First stop band for sound in a laminate of five layers

Longitudinal waves cross an infinite laminate of period 1, obeying −(p u′)′ = λ w u with λ = (2πν)². Its layers have thicknesses d = 0.05, 0.15, 0.35, 0.2 and 0.25, moduli p = 2, 2, 50, 50 and 4, and densities w = 1.5, 2, 1, 5 and 1.5. Bound the frequencies ν₁ and ν₂ at the edges of the first gap.

Bounds are rounded outwards (lower ones down, upper ones up). Percentages come from the printed numbers, and those after “at least” are rounded down.

The edges are the two lowest antiperiodic eigenvalues λⱼ = 1/xⱼ, and by Hadamard's theorem the period's transfer matrix has (2 + tr T)/4 = Π(1 − λxⱼ). A layer with r = d/p, m = wd and φ² = λrm multiplies (u, pu′) by [[cos φ, r sin φ/φ], [−λm sin φ/φ, cos φ]]. The running product T is a power series with exact rational coefficients, shown here cut short and rounded:

through layer | r | m | T₁₁ | T₁₂ | T₂₁ | T₂₂
1 | 0.025 | 0.075 | 1 − 0.0009375λ + 1.4648×10⁻⁷λ² | 0.025 − 7.8125×10⁻⁶λ | −0.075λ + 2.3438×10⁻⁵λ² | 1 − 0.0009375λ + 1.4648×10⁻⁷λ²
2 | 0.075 | 0.3 | 1 − 0.0178125λ + 5.4639×10⁻⁵λ² | 0.1 − 0.00064063λ | −0.375λ + 0.0022734λ² | 1 − 0.0196875λ + 6.2256×10⁻⁵λ²
3 | 0.007 | 0.35 | 1 − 0.0216625λ + 9.3695×10⁻⁵λ² | 0.107 − 0.00090380λ | −0.725λ + 0.0091101λ² | 1 − 0.0559125λ + 0.00032513λ²
4 | 0.004 | 1 | 1 − 0.0265625λ + 0.00017606λ² | 0.111 − 0.0013441λ | −1.725λ + 0.032889λ² | 1 − 0.16491λ + 0.0014128λ²
5 | 0.0625 | 0.375 | 1 − 0.14609λ + 0.0029869λ² | 0.1735 − 0.013196λ | −2.1λ + 0.064530λ² | 1 − 0.21826λ + 0.0040349λ²

The full, unrounded product has
(2 + tr T)/4 ≈ 1 − 0.0910875 λ + 0.00175545 λ² − 1.26623×10⁻⁵ λ³ + 4.79684×10⁻⁸ λ⁴ − 1.12406×10⁻¹⁰ λ⁵ + …

The xⱼ are the Green's operator's eigenvalues, all positive, and Newton's identities give its traces sₙ = Σ xⱼⁿ:
s₁ = Σr Σm/4 = 0.1735×2.1/4 = 0.0910875
s₂ ≈ 0.0910875 s₁ − 0.00175545 × 2 ≈ 0.00478603
s₃ ≈ 0.0910875 s₂ − 0.00175545 s₁ + 1.26623×10⁻⁵ × 3 ≈ 0.000314035
s₄ ≈ 0.0910875 s₃ − 0.00175545 s₂ + 1.26623×10⁻⁵ s₁ − 4.79684×10⁻⁸ × 4 ≈ 2.11645×10⁻⁵
s₅ ≈ 0.0910875 s₄ − 0.00175545 s₃ + 1.26623×10⁻⁵ s₂ − 4.79684×10⁻⁸ s₁ + 1.12406×10⁻¹⁰ × 5 ≈ 1.43334×10⁻⁶

Since x₁ ≤ s₁, ν₁ ≥ 0.527 (Lyapunov, Krein). The ratio sₙ/sₙ₋₁ bounds x₁ from below, being a weighted mean of the xⱼ. Likewise the roots of (s₃ − xs₂)(s₅ − xs₄) = (s₄ − xs₃)² are Ritz values, and bound x₁ and x₂ from below. From these s₂ to s₅, x² − 0.079828x + 0.00081573 ≈ 0, so x₁ ≥ 0.067795 and x₂ ≥ 0.0120. Each leaves less of s₅ for the other: x₁⁵ + x₂⁵ ≤ s₅, with x₂ ≤ x₁, gives x₁ ≤ 0.067804 and x₂ ≤ 0.0165. The exact traces confirm all four. Without rounding, in terms of ν = 1/(2π√x), and ending at other traces, against a true gap of about 0.7742 (uncertified, from the roots of 2 + tr T):

last trace | ν₁ | ν₂ | share of the gap proved
1 | ≥ 0.527 | ≥ 0.745 | none
2 | [0.605, 0.695] | ≥ 0.750 | 7.10%
3 | [0.610, 0.622] | ≥ 0.895 | 35.3%
4 | [0.61111, 0.61211] | [1.05, 1.91] | 56.6%
5 | [0.611213, 0.611252] | [1.24, 1.46] | 81.2%
6 | [0.6112192, 0.6112207] | [1.344, 1.398] | 94.6%
7 | [0.6112194, 0.6112196] | [1.375, 1.388] | 98.7%
8 | [0.6112194, 0.6112195] | [1.3831, 1.3860] | 99.7%
9 | [0.6112194, 0.6112195] | [1.38491, 1.38557] | 99.9%

Nine traces take 29 ms and forbid 0.6112195 < ν < 1.38491, a band 78% as wide as its central frequency. By their upper bounds, the two edges supply at least 74% and 14% of s₁, and 99% and 0.73% of s₃. The travel time is Σ√(rm) ≈ 0.0433 + 0.150 + 0.0495 + 0.0632 + 0.153, so Bragg's condition gives ν ≈ 1.09, inside the gap.